Cutting planes from counting electrons and coupling spins: 9 electrons in 8 orbitals of the radical [C]#COC

The radical C₃H₃O (SMILES [C]#COC, with its heavy atoms numbered from the left). Bond lengths in Å: C1–C2 1.23; C2–O 1.30; C4–H7 1.09. We keep 9 electrons in 8 localized ROHF/cc-pVDZ orbitals of the doublet, and freeze the other 20. Filled in the mean field: 1 = σ(C4–H7), 2 = π(C2–O), 3 = sp(C1), 4 = π(C1–C2). Half filled: 5 = π′(C1–C2). Empty: 6 = π*(C1–C2), 7 = π*′(C1–C2), 8 = σ*(C4–H7).

H = Σ h_pq E_pq + ½ Σ (pq|rs)(E_pq E_rs − δ_qr E_ps), where E_pq = a_p†a_q + b_p†b_q, and a and b annihilate up and down electrons. Our bounds are for this finite model, defined by these rounded integrals, with h_pq = h_qp, (pq|rs) = (qp|rs) = (rs|pq) and all others zero. Repulsion integrals under 8 were replaced by their mean field. All energies are in millihartree.
h11 = −2824, h22 = −3169, h33 = −2887, h44 = −3085, h55 = −3017, h66 = −2779, h77 = −2762, h88 = −1931, h12 = −48, h14 = 14, h15 = −6, h18 = −85, h24 = 3, h25 = −73, h27 = 18, h28 = 2, h35 = 31, h37 = 12, h46 = 35, h57 = 32, h58 = −7, h68 = 8, h78 = 1
(11|11) = 707, (11|22) = 275, (11|33) = 139, (11|44) = 189, (11|55) = 188, (11|66) = 182, (11|77) = 181, (11|88) = 636, (22|22) = 681, (22|33) = 197, (22|44) = 303, (22|55) = 333, (22|66) = 305, (22|77) = 322, (22|88) = 278, (33|33) = 623, (33|44) = 387, (33|55) = 392, (33|66) = 459, (33|77) = 452, (33|88) = 138, (44|44) = 493, (44|55) = 434, (44|66) = 483, (44|77) = 445, (44|88) = 185, (55|55) = 460, (55|66) = 438, (55|77) = 466, (55|88) = 186, (66|66) = 515, (66|77) = 471, (66|88) = 179, (77|77) = 509, (77|88) = 179, (88|88) = 626
(18|18) = 153, (25|25) = 56, (27|27) = 36, (34|34) = 27, (35|35) = 35, (36|36) = 61, (37|37) = 63, (45|45) = 19, (46|46) = 131, (47|47) = 13, (56|56) = 13, (57|57) = 123, (67|67) = 20
(11|15) = 14, (11|25) = −25, (11|27) = 9, (11|28) = 15, (11|35) = −8, (11|46) = −31, (11|57) = −32, (11|58) = −13, (22|18) = 38, (22|23) = 9, (22|25) = −105, (22|27) = 58, (22|28) = −33, (22|35) = −21, (22|37) = 12, (22|46) = −74, (22|57) = −100, (22|58) = 12, (22|78) = −11, (33|25) = 42, (33|35) = 30, (33|37) = −33, (33|46) = 119, (33|57) = 123, (44|25) = 51, (44|27) = −35, (44|46) = −26, (44|57) = −9, (44|58) = 8, (55|15) = −8, (55|18) = 9, (55|25) = 43, (55|27) = −25, (55|37) = 8, (55|58) = 10, (66|18) = 8, (66|25) = 45, (66|27) = −27, (66|46) = 13, (66|57) = 20, (66|58) = 9, (77|15) = −8, (77|18) = 8, (77|25) = 50, (77|27) = −31, (77|57) = 19, (77|58) = 10, (88|15) = 12, (88|25) = −27, (88|27) = 12, (88|28) = 15, (88|35) = −8, (88|46) = −29, (88|57) = −32, (88|58) = −13
(18|25) = −10, (25|27) = −40, (25|28) = 8, (27|46) = 22, (27|57) = 20, (34|36) = 37, (35|37) = 33, (35|46) = 19, (35|57) = 23, (37|46) = −18, (37|57) = −17, (45|67) = 16, (46|57) = 99, (47|56) = 12

How far can a lower bound on the energy E of the lowest doublet be raised by linear inequalities that can be derived by hand, with no new matrix conditions? The variational 2-RDM (two-electron reduced density matrix) lower bound, or bootstrap, is a semidefinite program. Its unknowns are the one- and two-body moments (expectation values), and it minimizes ⟨H⟩ under conditions that the true state meets. The moments that it finds, the minimizer, need not be those of any state. They can be taken real, and averaged over spin rotations. For an open shell, averaging over rotations makes the program smaller but the bound weaker. We start with the sum rules ⟨N⟩ = 9, ⟨E_pq N⟩ = 9⟨E_pq⟩ and ⟨S²⟩ = ¾, and with ⟨O†O⟩ ≥ 0 for every O that removes two electrons (the P condition), adds two (Q) or moves one (G). At each step we try several further conditions, and keep the cheapest that gains at least two thirds as much as the best.

For orbital 1, say, α1 = a1†a1, β1 = b1†b1, α1′ = 1 − α1, n1 = E11, m1 = 2 − n1, q1 = n1 − 1, S1 is its spin, and s1 and d1 project on single and double occupation. A configuration lists the number of electrons in each orbital. The upper bound comes from a trial state, here the lowest doublet eigenvector, at −16020.785. Its main configurations, with their weights rounded down, are 22221000 87.0%, 22122000 5.9%, 22201200 1.4%, 22210110 1.1%, 22121010 1.0%, 02221002 0.70%. Numbers are computed in floating point unless they are called proved. Proved bounds are rounded outwards. Unproved energies and gains can be off by 1 in their last digit, as we round them so that they add up. Working uses the printed numbers, an expectation value given without working uses the unrounded moments, and a 0 may be a small number rounded.

Step 1. P, Q and G give −16039.901, which leaves a gap of 19.116. We show a few of the moments, rounded, in units of 10⁻⁴. We mostly pick ones that differ a lot from the trial state's, or that a test below depends on.
moment | meaning | trial state | minimizer
d6 | π*(C1–C2) doubly occupied | 186 | 298
d7 | π*′(C1–C2) doubly occupied | 85 | 240
m4 | holes in π(C1–C2) | 549 | 1190
q5 | excess electrons in π′(C1–C2) | 559 | 1406
m3n6 | holes in sp(C1) times electrons in π*(C1–C2) | 243 | 1013
m4n6 | holes in π(C1–C2) times electrons in π*(C1–C2) | 861 | 1264
E64E75 | electrons from π(C1–C2) to π*(C1–C2) and from π′(C1–C2) to π*′(C1–C2) | −1610 | −2358
Against the trial state, the minimizer changes the terms of H that move no electrons by +23.47. Among the others, it saves most on moving two electrons from π(C1–C2) and π′(C1–C2) to π*(C1–C2) and π*′(C1–C2) (−15.34), then a pair from π′(C1–C2) to π*′(C1–C2) (−6.78), then a pair from sp(C1) to π*(C1–C2) (−5.89).

To find the numbered tests, we scan thousands of simple inequalities at the minimizer, and pick a few that it breaks, favouring short ones with a large estimated gain. For contrast, we sometimes add one that it meets.

(1) X = α3′ + α4′ + β4′ − α6 − β6 takes integer values, so X(X − 1) ≥ 0.
⟨½X(X − 1)⟩ = ⟨α6 + β6 + α3′α4′ + α3′β4′ − α3′α6 − α3′β6 + α4′β4′ − α4′α6 − β4′α6 − α4′β6 − β4′β6 + α6β6⟩ = 378 + 378 + 188 + 197 − 224 − 283 + 187 − 377 − 255 − 255 − 377 + 298 = −145, which is impossible. The trial state gives 30. Mixing in 145/175 ≈ 83% of the trial state would repair it, so alone it can close at most that much of the gap.

(2) W = S4·S6 − S3·S6 vanishes unless π*(C1–C2) has an unpaired electron. If only orbital 4 has one too, W ≥ −¾, and if only 3 has, W ≥ −¼. If both have, W is 0 in the quartet and ±½√3 in the doublets. So, rounding down, W ≥ −⅞ s6.
⟨⅞ s6 + S4·S6 − S3·S6⟩ = ⅞(161) + (−184) − 89 ≈ −132, which is impossible. The trial state gives 34. So alone it can close at most 132/166 ≈ 80% of the gap.

(3) The spin of π(C1–C2) can couple to π*′(C1–C2) only while that holds one electron, and S4·S7 is −¾ in a singlet and ¼ in a triplet. So S4·S7 ≤ ¼ s7.
⟨¼ s7 − S4·S7⟩ = ¼(105) − 79 ≈ −53, which is impossible. The trial state gives 54. So alone it can close at most 53/107 ≈ 50% of the gap.

A condition's cost is its number of Lagrange multipliers: one for an equation or inequality, and r(r + 1)/2 for each spin block with r rows, which makes 6304 for P, Q and G. Its gain is the rise in the bound when we add it and solve again.
condition | cost | gain
(1) alone | 1 | 0.616
(2) alone | 1 | 0.629
(3) alone | 1 | 0.343
(1), (2) and (3) | 3 | 1.833
(3) for every choice of orbitals | 56 | 0.802
(1) for every choice of orbitals | 168 | 1.121
(2) for every choice of orbitals | 336 | 1.036
We keep (1), (2) and (3), and the gap falls to 17.283.

Step 2.
moment | meaning | trial state | minimizer
d7 | π*′(C1–C2) doubly occupied | 85 | 239
q5 | excess electrons in π′(C1–C2) | 559 | 1295
m3n8 | holes in sp(C1) times electrons in σ*(C4–H7) | 17 | 202
S1·S5 | spin correlation of σ(C4–H7) and π′(C1–C2) | 0 | 34
E64E75 | electrons from π(C1–C2) to π*(C1–C2) and from π′(C1–C2) to π*′(C1–C2) | −1610 | −2213

(4) While σ(C4–H7) holds one electron, the other orbitals have spin 0 or 1, to make ½ in all. Then S1·S = ½(S² + S1² − (S − S1)²) is ¾ or −¼. So S1·S ≤ ¾ s1.
⟨S1·S⟩ = ⟨¾ s1 + S1·S2 + S1·S3 + S1·S4 + S1·S5 + S1·S6 + S1·S7 + S1·S8⟩ = ¾(15) + 2 + 24 + 18 + 34 + 15 + (−5) + (−2) ≈ 97
⟨¾ s1 − S1·S⟩ = ¾(15) − 97 ≈ −86, which is impossible. The trial state gives 1.1.

(5) The spin of π*′(C1–C2) can't pair fully with π′(C1–C2) and π*(C1–C2) at once. They have spin j ≤ 1, and its product with a spin ½ is at least −(j + 1)/2. So S7·(S5 + S6) ≥ −s7.
⟨s7 + S5·S7 + S6·S7⟩ = 107 + (−122) + (−64) = −79, which is impossible. The trial state gives 243. So alone it can close at most 79/322 ≈ 25% of the gap.

(6) X = α1′ + β3′ − α8 takes integer values, so X(X − 1) ≥ 0.
⟨½X(X − 1)⟩ = ⟨α8 + α1′β3′ − α1′α8 − β3′α8⟩ = 88 + 19 − 87 − 52 = −32, which is impossible. The trial state gives 0.4.

(7) An orbital that is empty or doubly occupied acts as a spin ½ (Anderson's pseudospin), which adding a pair flips. W = ¼[(n2 − 1)(n5 − 1) + (E25² + E52²)] is a product of the pseudospins of π(C2–O) and π′(C1–C2). It is ¼ or −¾ if neither is singly occupied, and otherwise 0. So W ≤ ¼(1 − s5).
⟨¼(1 − s5) − W⟩ = ⟨¼ − ¼ q5 − ¼ s5 + ¼ m2q5 − ½ E52²⟩ = 2500 − ¼(1295) − ¼(8587) + ¼(21) − ½(30) = 19.75, so it holds. The trial state gives 79.

condition | cost | gain
(4) alone | 1 | 0.107
(5) alone | 1 | 0.165
(6) alone | 1 | 0.383
(4) for every choice of orbitals | 8 | 0.297
(7) for every choice of orbitals | 56 | 0.000
(5) for every choice of orbitals | 168 | 0.185
(6) for every choice of orbitals | 168 | 0.975
We keep (6) for every choice of orbitals, and the gap falls to 16.308.

Step 3. The unit is now 10⁻³.
moment | meaning | trial state | minimizer
d7 | π*′(C1–C2) doubly occupied | 8 | 24
m4 | holes in π(C1–C2) | 55 | 106
q5 | excess electrons in π′(C1–C2) | 56 | 127
m3n7 | holes in sp(C1) times electrons in π*′(C1–C2) | 45 | 99
E64E75 | electrons from π(C1–C2) to π*(C1–C2) and from π′(C1–C2) to π*′(C1–C2) | −161 | −220

(8) X = α5 + α7 − α3′ takes integer values, so X(X − 1) ≥ 0.
⟨½X(X − 1)⟩ = ⟨α3′ − α3′α5 − α3′α7 + α5α7⟩ = 75 − 67 − 24 + 10 = −6, which is impossible. The trial state gives 2.5. So alone it can close at most 6/8.5 ≈ 71% of the gap.

(9) W = 3 S5·S7 − 5 S4·S7 vanishes unless π*′(C1–C2) has an unpaired electron. If only orbital 5 has one too, W ≥ −9/4, and if only 4 has, W ≥ −5/4. If both have, W is −½ in the quartet and −3 or 4 in the doublets. So W ≥ −3 s7.
⟨3 s7 + 3 S5·S7 − 5 S4·S7⟩ = 3(12) + 3(−12) − 5(3) = −15, which is impossible. The trial state gives 71. So alone it can close at most 15/86 ≈ 17% of the gap.

condition | cost | gain
(8) alone | 1 | 0.266
(9) alone | 1 | 0.097
(8) and (9) | 2 | 0.273
(4) for every choice of orbitals | 8 | 0.029
(8) for every choice of orbitals | 56 | 0.303
(5) for every choice of orbitals | 168 | 0.122
(9) for every choice of orbitals | 336 | 0.181
We keep (8) alone, and the gap falls to 16.042.

One more scan finds no promising inequality that differs much from the earlier tests, so we stop.

Erdahl's T1 condition is ⟨O†O + OO†⟩ ≥ 0 for any sum O of products of three annihilators. The three-body terms cancel. T2 is like T1, but for products of a creator followed by two annihilators. T2′ extends T2 by letting each of its two squares add its own single annihilators, on any of the same orbitals, to O.
These three additions cost 172, and close 16% of the gap. Leaving out each addition in turn would lose 1.447, 0.924 and 0.266. For comparison, P, Q and G would leave 6.683 with all of T1 at a cost of 15792, or 0.910 with all of T2′ at a cost of 164856. On top of all of T2′, our inequalities would add next to nothing.

For the member of the multiplet with Sz = S, which S₊ annihilates, instead of the average over rotations, P, Q and G alone would cost 18200 and leave an energy gap of 7.250.

For the conditions that we kept, the Lagrange multipliers write H as a constant plus terms with nonnegative expectation values (a sum-of-squares certificate, too long to print). Rounding them and the trial state, checking in exact arithmetic and rounding the result outwards proves −16036.827 ≤ E ≤ −16020.784.
Evaluating the certificate in the trial state shows where the remaining gap is, rounded so as to add up: 2.158 in P, 3.406 in Q, 8.872 in G, 1.082 in (1), (2) and (3), 0.299 in (6) for every choice of orbitals and 0.225 in (8).